An off-centre donor in a parabolic dot and a magnetic field

The confinement has ω_x = 1, ω_y = 1 and ω_z = 1, and B = 1 lies along z. In effective atomic units and without spin, H = ½(p + A)² + ½x² + ½y² + ½(z − 1)² − 1/r, with A = (−½y, ½x, 0). Enclose E, the lowest level with L_z = m = −3, in the 3D continuum.

Bounds, including intermediate ones, are rounded outwards (lower ones down, upper ones up). Gaps and percentages come from the printed numbers.

In this sector H = H₀ − 1/r with H₀ = ½p² + 0.625ρ² + ½z² − z − 1, where ρ² = x² + y². Its transverse frequency is 1.118. Its spectrum in the sector starts at E₀ = 4·1.118 + 0.5·1 − 1.5 ≈ 3.472.

Dropping the harmonic terms leaves the Coulomb level n = 4, so E ≥ −1/32 − 1.5. By the diamagnetic inequality, 0.24(p + A)² − 1/r ≥ −0.5/0.48. The rest of H is at least 2.6467, so E ≥ 1.6050. The tangent 0.625ρ² ≥ 3.2863 − 4.32/ρ² turns |m| = 3 into 0.6 and n into 1.6, so dropping the well in z, E ≥ 1.5909. Giving 0.05p² to the attraction puts its level n = 4 at −0.03125/0.1. Then H₀ − 0.05p² starts at 4.9721·√0.9 − 1.5 ≥ 3.2169. Together, E ≥ 2.9044. From above, the trial function r³ e^(−λr) with nℓ = 4f has ⟨H⟩ = 0.5λ² − 0.25λ − 1 + 13.75/λ², and λ = 2.4 gives E ≤ 3.6672.

To prove E ≥ ε, show that H − ε has no negative eigenvalue. For a share t of the kinetic energy, write H − ε = [t(p² + λ²)/2 − 1/r] + W. The bracket is diagonal in the Sturmians, which are Coulomb functions with the common exponent λ and ⟨1/r⟩ = 1. Its entries are tλn − 1, with n = radial nodes + ℓ + 1, so only the first few are negative. If W ≥ 0, then W ≥ WP(PWP)⁻¹PW for any projector P (Aronszajn), and with P on a few Sturmians that leaves a finite matrix. For one function φ, with w = ⟨s, Wφ⟩ on each Sturmian s, the determinant changes sign, so that one negative eigenvalue is lifted, if ⟨φ, Wφ⟩ + Σw²/(tλn − 1) < 0. Sturmians left out of a table have w = 0.

Take t = 0.092, λ = 2.5 and ε = 2.95. Then H₀ − 0.046p² starts at 4.97214·√0.908 − 1.5 ≥ 3.2379. That is at least ε + tλ²/2 = 3.2375, so W ≥ 0. For the single Sturmian φ with nℓ = 4f,
  Wφ = [9.08/r − 7.075 + 0.625ρ² + ½z² − z]φ.
The table has each operator's element between s and φ at λ = 1. By scaling, w is their sum with the weights −7.075/2.5 = −2.83, 0.625/2.5³ = 0.04, 0.5/2.5³ = 0.032 and −1/2.5² = −0.16, plus 9.08 for s = φ.
s (nℓ) | overlap | ρ² | z² | z | w | tλn − 1 | w²/(tλn − 1)
4f | 4 | 80 | 10 | 0 | 1.280 | −0.08 | −20.48
5f | −√2 | −60√2 | −15√2/2 | 0 | 0.2687 | 0.15 | 0.4813
5g | 0 | 0 | 0 | 5√2 | −1.131 | 0.15 | 8.528
6f | 0 | 40 | 5 | 0 | 1.760 | 0.38 | 8.152
6g | 0 | 0 | 0 | −√5 | 0.3578 | 0.38 | 0.3369
6h | 0 | −8√5 | 8√5 | 0 | −0.1431 | 0.38 | 0.05389
7f | 0 | −4√30/3 | −√30/6 | 0 | −0.3213 | 0.61 | 0.1692
7h | 0 | 4√15/3 | −4√15/3 | 0 | 0.04131 | 0.61 | 0.0028
The last column and ⟨φ, Wφ⟩ = 1.280 add up to −1.5 < 0. That lifts the bracket's only negative entry, so E ≥ 2.95.

Now P takes all Sturmians with n ≤ N. The upper bound is Rayleigh–Ritz's in the same shells, with its own λ, and both are checked in interval arithmetic.
N | functions | λ | t | lower | upper | gap/binding | seconds, given λ
4 | 1 | 2.5 | 0.092 | 2.950 | 3.67 | 1.5 | 0.02
5 | 3 | 3.5 | 0.0591 | 2.960 | 3.27 | 0.63 | 0.01
6 | 6 | 2.7 | 0.0811 | 2.970 | 3.10 | 0.26 | 0.01
8 | 15 | 3 | 0.07062 | 2.9755 | 2.991 | 0.031 | 0.02
10 | 28 | 3 | 0.07047 | 2.97662 | 2.9779 | 0.0026 | 0.02
13 | 55 | 4 | 0.0471 | 2.976732 | 2.976808 | 1.5e-4 | 0.04
17 | 105 | 6 | 0.02416 | 2.9767813 | 2.97678738 | 1.2e-5 | 0.09
23 | 210 | 6 | 0.024 | 2.97678730562 | 2.97678730620 | 1.2e-9 | 0.07
With E₀ ≈ 3.4721359549996, the binding energy obeys 0.49534864879 ≤ E₀ − E ≤ 0.49534864938, and relative gaps use its lower end. The earlier lower bounds fall short of the best upper one by 910% (free atom), 277% (diamagnetic inequality), 280% (tangent), 15% (shared kinetic energy) and 5.4% (one-function projection).

Keeping only the lowest angular momenta, at N = 17 and the same λ, with t searched afresh:
max ℓ | its weight in ψ at N = 23 (uncertified) | lower | upper
3 | 0.6468 | 2.77 | 3.43
4 | 0.2735 | 2.898 | 3.11
5 | 0.0661 | 2.9731 | 3.009
6 | 0.0117 | 2.97641 | 2.9832
7 | 0.0017 | 2.97667 | 2.9779

The best Ritz function's moments (uncertified), with the first trial's in brackets, are ⟨1/r⟩ ≈ 0.506 (0.600), ⟨ρ²⟩ ≈ 3.43 (3.47), ⟨z²⟩ ≈ 1.30 (0.434) and ⟨z⟩ ≈ 0.901 (0).

Varying the offset, which leaves E₀ the same:
offset | binding at least | at most
0.1 | 0.54998 | 0.54999
0.6 | 0.52926 | 0.52928
1 | 0.49534 | 0.49535
1.3 | 0.46376 | 0.46378

The sector's lowest level of H + gz is concave in g, and its slope is the mean ⟨z⟩. So the chords between lower bounds at ±g and E ≤ 2.97678730620 enclose that mean.
g | lower at g | lower at −g | mean ≥ | ≤
0.3 | 3.20515380669 | 2.66337304862 | 0.76 | 1.05
0.03 | 3.00340323948 | 2.94932093374 | 0.887 | 0.916
0.003 | 2.97948712033 | 2.97407898652 | 0.8999 | 0.9028